Classical Heisenberg spins on the stuffed kagome lattice, with J₁, J₁′, J₂ and J₃

The infinite stuffed kagome lattice consists of the integer points (x, y), of type A where x and y are both even and B elsewhere, with metric R² = x² + xy + y². Each site has a classical unit vector S in three dimensions, and H = Σ J Sᵢ·Sⱼ, counting each pair once, with couplings labelled by symmetry class.

class | R² | example | pairs per site
1 | 1 | (0,0) to (1,0), A–B | 3/2
1′ | 1 | (1,0) to (0,1), B–B | 3/2
2 | 3 | (0,0) to (1,1), A–B | 3/2
3 | 4 | (0,1) to (2,1), B–B, ends share no class-1 neighbours | 3/2

Bound the ground-state energy per site, E₀, for (J₁, J₁′, J₂, J₃) = (−5, −4, 1, 2), (4, 3, −1, 1), (5, −4, −1, 2) and (−20, −14, 6, 1).

Decimal bounds are rounded outwards (lower ones down, upper ones up). Gaps come from the printed bounds.

The Luttinger–Tisza method relaxes |S| = 1 on every site to ⟨|S|²⟩ = 1 on average. The energy is then a quadratic form in Fourier modes, so E₀ ≥ min λ(k), where λ is the lowest eigenvalue of Λ = ½ Σ J e^(ik·r), summed over the separations r from one sublattice to another. Here k·r = ux + vy, and the sublattices are those of (0,0), (0,1), (1,0) and (1,1). The nonzero upper entries are
Λ₁₂ = J₁ cos v + J₂ cos(2u−v)
Λ₁₃ = J₁ cos u + J₂ cos(u−2v)
Λ₁₄ = J₁ cos(u−v) + J₂ cos(u+v)
Λ₂₂ = J₃(cos 2u + cos(2u−2v))
Λ₂₃ = J₁′ cos(u−v)
Λ₂₄ = J₁′ cos u
Λ₃₃ = J₃(cos(2u−2v) + cos 2v)
Λ₃₄ = J₁′ cos v
Λ₄₄ = J₃(cos 2u + cos 2v)

Symmetric points of the zone, with some exact eigenvalues, are:
k₁ = (0°, 0°): 2J₃ − J₁′ (×2), and two more
k₂ = (90°, 0°): −J₁′, J₁′, and two more
k₃ = (−60°, 60°): (J₁′ − 2J₃)/2 (×2), and two more

For (−5, −4, 1, 2), in terms of each class's mean C = ⟨Sᵢ·Sⱼ⟩, the energy per site is E = −(15/2)C₁ − 6C₁′ + (3/2)C₂ + 3C₃ ≥ −18. A squared sum of the spins a, b, c, … of a cluster is never negative, and averaging it over the cluster's symmetry images constrains these means. Brackets give the classes of its pairs. Elaborate squares can do better than simple ones, but are listed only where they match the best bound from λ.
On the rhombus a (0,0), b (1,0), c (0,1), d (1,1) [ab, ac in class 1; bc, bd, cd in 1′; ad in 2], ⟨|a − b − c + d|²⟩ = 4 − 4C₁ − 2C₁′ + 2C₂, so L₁ = 2 − 2C₁ − C₁′ + C₂ ≥ 0.
On the straight row a (0,1), b (1,1), c (2,1) [ab, bc in 1′; ac in 3], L₂ = ⟨|a − b + c|²⟩ = 3 − 4C₁′ + 2C₃ ≥ 0.
On the sites of L₁, L₃ = ⟨|2a − b − c + d|²⟩ = 7 − 8C₁ − 2C₁′ + 4C₂ ≥ 0.
On a (2,−1), b (−1,0), c (0,0), d (0,1), e (1,1) [bc, cd in 1; de in 1′; ac, ce in 2; ae, bd in a further class 2′, with R² = 3; ad in 3; ab, be in a further class 4′, with R² = 7], ⟨|2c + e − a − b − d|²⟩ = 8 − 8C₁ − 2C₁′ + 2C₃, so L₄ = 4 − 4C₁ − C₁′ + C₃ ≥ 0. So E + 81/8 = (3/4)L₁ + (15/16)L₂ + (3/16)L₃ + (9/8)L₄ ≥ 0.
In floating point, λ = −9.2111, −8.3246, −5.1441 at the symmetric points. The least found is −9.3602, at k = (40.5°, 0°). A grid of N steps along each reciprocal period misses at most B(2π/N)²/8, where B sums bounds on Λ's second derivatives in those phases. With B = 14, the grids N = 8, 64, 8192 (refined only where needed, in interval arithmetic) have the least λ = −9.3523, −9.3598, −9.3602, and so prove E₀ ≥ −10.5, −9.377, −9.3603, in 0.4 s. The eigenvector there would need |S|² = (1.28, 1.18, 0.77, 0.77) on the sublattices.
Lyons and Kaplan fix ⟨|S|²⟩ on each type of site, so a shift of Λ’s diagonal that sums to zero costs unit spins nothing. Adding 27/16 on A and −9/16 on B lifts the least λ to −9.2840, at k = (44.3°, 0°). With B = 14, the grid N = 8192 has the least λ = −9.2840, and so proves E₀ ≥ −9.2841, in 0.2 s. The eigenvector there would need |S|² = (1.00, 1.34, 0.83, 0.83) on the sublattices.
Coplanar spins at azimuth k·r + φ on the site at r (one φ for each sublattice), with k = (42.9°, 21.4°), φ = (0°, 0°, 0°, 0°), all at polar angle 90° (as whenever none is given), have C = (0.86467, 0.86467, 0.62191, 0.51277) and E ≤ −9.2018. So −9.2841 ≤ E₀ ≤ −9.2018. Relative to the size of the upper bound, the gaps were 96% (bonds), 10% (squares), 1.7% (Luttinger–Tisza) and 0.89% (Lyons–Kaplan).

For (4, 3, −1, 1), E = 6C₁ + (9/2)C₁′ − (3/2)C₂ + (3/2)C₃ ≥ −27/2.
On (0,0), (1,0), (0,1) [ab, ac in 1; bc in 1′], L₅ = ⟨|a + b + c|²⟩ = 3 + 4C₁ + 2C₁′ ≥ 0.
On the sites of L₂, L₆ = ⟨|a + b + c|²⟩ = 3 + 4C₁′ + 2C₃ ≥ 0.
On the sites of L₁, L₇ = ⟨|2a + b + c − d|²⟩ = 7 + 8C₁ − 2C₁′ − 4C₂ ≥ 0. So E + 15/2 = L₅ + (3/4)L₆ + (1/4)L₇ + (1/2)(1 − C₂) ≥ 0.
Here λ = −2.5574, −6.0990, −7.5678 at the symmetric points. The least found is −7.5678, at k₃. That is weaker than the bound so far. The eigenvector at (60°, −60°) would need |S|² = (1.282, 0.906, 0.906, 0.906) on the sublattices.
Adding 3/2 on A and −1/2 on B lifts the least λ to −15/2, at k₃.
Coplanar spins with k = (60°, −60°), φ = (0°, 180°, 180°, 0°) have C = (−1/2, −1/2, 1, −1/2) and E = −15/2. So E₀ = −15/2. The gaps were 80% (bonds) and 0 (squares).

For (5, −4, −1, 2), E = (15/2)C₁ − 6C₁′ − (3/2)C₂ + 3C₃ ≥ −18.
On the sites of L₁, ⟨|a + b + c − d|²⟩ = 4 + 4C₁ − 2C₁′ − 2C₂, so L₈ = 2 + 2C₁ − C₁′ − C₂ ≥ 0.
On the sites of L₄, ⟨|a + b + 2c + d − e|²⟩ = 8 + 8C₁ − 2C₁′ + 2C₃, so L₉ = 4 + 4C₁ − C₁′ + C₃ ≥ 0. So E + 81/8 = (15/16)L₂ + (3/16)L₇ + (3/4)L₈ + (9/8)L₉ ≥ 0.
Here λ = −9.2111, −8.3246, −5.1441 at the symmetric points. The least found is −9.3602, at k = (40.5°, 0°). With B = 14, the grids N = 8, 64, 8192 have the least λ = −9.3523, −9.3598, −9.3602, and so prove E₀ ≥ −10.5, −9.377, −9.3603, in 0.3 s. The eigenvector there would need |S|² = (1.28, 1.18, 0.77, 0.77) on the sublattices.
Adding 27/16 on A and −9/16 on B lifts the least λ to −9.2840, at k = (44.3°, 0°). With B = 14, the grid N = 8192 has the least λ = −9.2840, and so proves E₀ ≥ −9.2841, in 0.3 s. The eigenvector there would need |S|² = (1.00, 1.34, 0.83, 0.83) on the sublattices.
Coplanar spins with k = (42.9°, 21.4°), φ = (0°, 180°, 180°, 180°) have C = (−0.86467, 0.86467, −0.62191, 0.51277) and E ≤ −9.2018. So −9.2841 ≤ E₀ ≤ −9.2018. The gaps were 96% (bonds), 10% (squares), 1.7% (Luttinger–Tisza) and 0.89% (Lyons–Kaplan).

For (−20, −14, 6, 1), E = −30C₁ − 21C₁′ + 9C₂ + (3/2)C₃ ≥ −123/2. Better, E + 81/2 = 9L₁ + (3/2)L₄ + 6(1 − C₁) + (21/2)(1 − C₁′) ≥ 0.
Here λ = −40.5136, −27.0192, −21.9649 at the symmetric points. The least found is −40.5136, at k₁. That is weaker than the bound so far.
Adding 3/2 on A and −1/2 on B lifts the least λ to −81/2, at k₁.
Collinear spins with k = (0°, 0°), φ = (0°, 0°, 0°, 0°) have C = (1, 1, 1, 1) and E = −81/2. So E₀ = −81/2. The gaps were 52% (bonds) and 0 (squares).